Band minimum with Rashba spin–orbit coupling, in a square lattice with plane group p4

A spin-½ particle in the infinite plane has H = p² + 0.3 p₁σy − 0.3 p₂σx + V, where p₁ and p₂ are the components of −i∇ along ∇x and across it (on the side of ∇y), and

V = −C₁ + 0.3 C₂ − 0.5 C₃
C₁ = cos x cos y
C₂ = cos(2x + y) + cos(x − 2y)
C₃ = cos(2x − y) + cos(x + 2y)

Lengths are in units of a/2π and energies of (2πħ/a)²/2m, for a square of side a. Reciprocal vectors G = (h, j) have integer entries, and |G|² = h² + j². Bound its least energy E₁ over all Bloch vectors.

Bounds are rounded outwards (lower ones down, upper ones up), and squared distances are rounded up. Percentages come from the printed numbers.

Term by term V ≥ −(1×1 + 0.3×2 + 0.5×2) = −2.6, and subdividing the cell proves V ≥ v = −1.41. First bound E₀, the least energy of p² + V, whose eigenfunction is positive and so fully symmetric.

function | t = p² | mean square
f₁ = 1 | 0 | 1
f₂ = cos x + cos y | 1 | 1
f₃ = cos x cos y | 2 | 1/4
f₄ = cos 2x + cos 2y | 4 | 1
f₅ = cos(2x + y) + cos(x − 2y) | 5 | 1
f₆ = cos(2x − y) + cos(x + 2y) | 5 | 1
f₇ = cos 2x cos 2y | 8 | 1/4
f₈ = cos 3x + cos 3y | 9 | 1
f₉ = cos(3x + 2y) + cos(2x − 3y) | 13 | 1
f₁₀ = cos(3x − 2y) + cos(2x + 3y) | 13 | 1

C₁f₁ = f₃
C₂f₁ = f₅
C₃f₁ = f₆
Vf₁ = −f₃ + 0.3 f₅ − 0.5 f₆
C₁f₃ = (1/4) f₁ + (1/4) f₄ + (1/4) f₇
C₂f₃ = (1/4) f₂ + (1/4) f₆ + (1/4) f₈ + (1/4) f₉
C₃f₃ = (1/4) f₂ + (1/4) f₅ + (1/4) f₈ + (1/4) f₁₀
Vf₃ = −0.25 f₁ − 0.05 f₂ − 0.25 f₄ − 0.125 f₅ + 0.075 f₆ − 0.25 f₇ − 0.05 f₈ + 0.075 f₉ − 0.125 f₁₀

Orthogonal to f₁ and f₃, p² + V ≥ t + v ≥ 1 − 1.41 = −0.41. So E = −0.417 is a lower bound if the Schur complement of p² + V − E on f₁ and f₃ is nonnegative. Each other function lowers that by at most the product of its couplings over t + v − E, which leaves [[a, b], [b, c]], with
a = 0.417 − 0.34/4.007 ≥ 0.3321
c = 0.60425 − 0.0025/0.007 − 0.0625/3.007 − 0.02125/4.007 − 0.015625/7.007 − 0.0025/8.007 − 0.02125/12.007 ≥ 0.2167
|b| = |−0.25 + 0.075/4.007| ≤ 0.2313
As a > 0 and ac ≥ b², E₀ ≥ −0.417. From above, f₁ + u f₃ has energy (−0.5 u + 0.5 u²)/(1 + 0.25 u²), and u = 0.47 gives E₀ ≤ −0.118. More functions give −0.17203 ≤ E₀ ≤ −0.17202.

Without V the least energy is min [p² − 0.3 |p|] = −0.0225, so E₁ ≥ −1.4325. Multiplying the minimizing spinor plane wave by that eigenfunction gives E₁ ≤ E₀ − 0.0225 ≤ −0.1945. Completing squares, H = (p₁ + 0.15σy)² + (p₂ − 0.15σx)² − 0.045 + V. A gauge field, even a matrix one, can't bring the kinetic energy below that of the spinor's modulus, so this diamagnetic inequality gives E₁ ≥ E₀ − 0.045 ≥ −0.2171. Or give a share s of p² to the spin terms and the rest to V, and add the two parts' least energies. These rows include the best of s = 0.1, 0.2, …, 0.9:

s | spin part ≥ | lattice part ≥ | E₁ ≥
0.1 | −0.2250 | −0.1887 | −0.4137
0.3 | −0.0750 | −0.2344 | −0.3094
0.5 | −0.0450 | −0.3122 | −0.3572

V's symmetries, with the spin turned to match, and time reversal leave 1/4 of the zone, a triangle with corners Γ = (0, 0), M = (1/2, 1/2) and M′ = (1/2, −1/2). Keep 138 spinor waves, and use H ≥ p² − 0.3 |p| − 1.41 on the rest, with |p| ≥ |G| − max |k|, in a Schur complement at energy 0.5, to get a lower matrix. Cut the domain into cells, and let μ be the lower matrix's least eigenvalue at k, which is at most the lowest band there. For any point c, μ − |k − c|² is concave in k, so its least value at the corners bounds the whole cell. With rounded entries, eight triangles give E₁ ≥ −0.2030:

corners | μ there | c | squared distance to c | least difference
Γ, (1/8, 1/8), (1/4, 0) | −0.1777, −0.1967, −0.1890 | (0.15, 0.05) | 0.0250, 0.0063, 0.0125 | −0.2030
Γ, (1/4, 0), (1/8, −1/8) | −0.1777, −0.1890, −0.1967 | (0.15, −0.05) | 0.0250, 0.0125, 0.0063 | −0.2030
(1/8, −1/8), (1/4, 0), (1/4, −1/4) | −0.1967, −0.1890, −0.1612 | (0.17, −0.08) | 0.0041, 0.0128, 0.0353 | −0.2018
(1/8, 1/8), (1/4, 1/4), (1/4, 0) | −0.1967, −0.1612, −0.1890 | (0.17, 0.08) | 0.0041, 0.0353, 0.0128 | −0.2018
(1/4, −1/4), (1/2, 0), M′ | −0.1612, −0.0950, 0.0158 | (0.31, −0.19) | 0.0072, 0.0722, 0.1322 | −0.1684
(1/4, 0), (1/4, 1/4), (1/2, 0) | −0.1890, −0.1612, −0.0950 | (0.25, 0.07) | 0.0049, 0.0324, 0.0674 | −0.1939
(1/4, 0), (1/2, 0), (1/4, −1/4) | −0.1890, −0.0950, −0.1612 | (0.25, −0.07) | 0.0049, 0.0674, 0.0324 | −0.1939
(1/4, 1/4), M, (1/2, 0) | −0.1612, 0.0158, −0.0950 | (0.31, 0.19) | 0.0072, 0.1322, 0.0722 | −0.1684

Ritz's value at about (0.151, 0.001), found by the bisection below, gives E₁ ≤ −0.197374. The slack is the distance to the best upper bound, as a share of E₀ − E₁ ≈ 0.0254. Now bisect the worst cell repeatedly, each half keeping its parent's bound if that is better. Here the corner values and distances aren't rounded.

method | E₁ ≥ | slack | time
diamagnetic | −0.2171 | 78% | –
sharing, s = 0.3 | −0.3094 | 441% | –
one triangle | −0.2716 | 292% | 17 ms
eight triangles | −0.2023 | 19% | 0.2 s
30 triangles | −0.19801 | 2.5% | 0.7 s
120 triangles | −0.197394 | 0.079% | 2.9 s
500 triangles | −0.197377 | 0.012% | 12 s

So −0.197377 ≤ E₁ ≤ −0.197374. At Γ the band is at least −0.1777, so the minimum isn't there. The spin terms gain between 1.12 and 1.13 times what they do without V. At other couplings:

spin–orbit terms times | E₀ − E₁ | without V | a near-best k
0.5 | [0.0063, 0.0064] | 0.0056 | (0.07, 0.004)
1 | [0.0253, 0.0254] | 0.0225 | (0.15, 0.001)
1.5 | [0.0574, 0.0575] | 0.0506 | (0.23, 0)